The best order of 4 unequal screened charges in a quartic well

4 classical particles move on the x axis: 1 of kind A (charge q = 1, trap energy 0.25x⁴), 1 of kind B (charge q = 2, trap energy 0.5x⁴), 1 of kind C (charge q = 3, trap energy 0.75x⁴) and 1 of kind D (charge q = 6, trap energy 1.5x⁴). A pair at distance r adds qq′ exp(−r)/r. Find the order in the ground state, and enclose its energy E₀.

Bounds, including the cost of other orders, are rounded outwards (lower ones down, upper ones up), and the closest rival's energy down and its slack up. Percentages come from the printed bounds.

In a fixed order each pair energy is convex in x′ − x, so it lies above its tangent at trial positions, a constant force qq′ e⁻ʳ(1 + r)/r². The particles then decouple. With G the net force on one from the others, minimizing qx⁴/4 − Gx gives E ≥ E_trial − Σ [qx⁴/4 − Gx + ¾(G⁴/q)^(1/3)] for that whole order. Take ACBD at −1.717, −0.974, −0.069, 1.093. For each later particle, a row gives the distance, the pair energy and the force on that particle.
A₁ | 0.743, 1.9207, 4.506 | 1.648, 0.2335, 0.375 | 2.81, 0.1286, 0.174
C₂ | 0.905, 2.682, 5.646 | 2.067, 1.1022, 1.635
B₃ | 1.162, 3.2309, 6.011
particle | G | qx³ | slack
A₁ | −5.055 | −5.062 | 2.67×10⁻⁶
C₂ | −2.775 | −2.772 | 5.16×10⁻⁷
B₃ | 0.01 | −0.001 | 0.00198
D₄ | 7.82 | 7.835 | 4.90×10⁻⁶
The rows' pair energies sum to 2.2828 + 3.7842 + 3.2309, and the trap adds 4.9886. The minimum for ACBD is therefore in [14.2845, 14.2865].

trial for ACBD | lower | upper | gap/E₀
equal spacing 0.9 from −1.75, matched to the equilibrium | 6.5 | 15.5 | 63%
equilibrium rounded to 0.1 | 13.84 | 14.32 | 3.4%
equilibrium rounded to 0.01 | 14.265 | 14.288 | 0.16%
equilibrium rounded to 0.001 | 14.2845 | 14.2865 | 0.014%

The closest rival, BCAD, taken at −1.522, −0.652, 0.112, 1.095, has the unbalanced forces −0.007, −0.005, −0.001, 0.016, so it can't go below its energy less its slack, 14.3469 − 0.0001 = 14.3468. Certifying all 12 orders (up to reflection) at their equilibria, in interval arithmetic, took 0.02 s.
rank | order | spacings | E, at least
1 | ACBD | 0.74, 0.91, 1.16 | 14.28645
2 | BCAD | 0.87, 0.76, 0.98 | 14.3469
3 | CBAD | 0.87, 0.65, 0.96 | 14.3675
4 | ADBC | 0.97, 1.19, 0.90 | 14.439
5 | CABD | 0.71, 0.63, 1.14 | 14.458
6 | ABCD | 0.64, 0.88, 1.30 | 14.493
7 | ADCB | 0.97, 1.33, 0.90 | 14.511
8 | BACD | 0.61, 0.72, 1.29 | 14.613
9 | ACDB | 0.76, 1.32, 1.12 | 14.819
10 | BDAC | 1.11, 1.00, 0.75 | 14.841
11 | ABDC | 0.65, 1.15, 1.27 | 15.041
12 | BADC | 0.64, 0.97, 1.27 | 15.105
The first equilibrium's energy is at most 14.28646. So 14.28645 ≤ E₀ ≤ 14.28646, and the ground state is ACBD. Any inequivalent order costs at least 0.060 more, about 0.42% of E₀.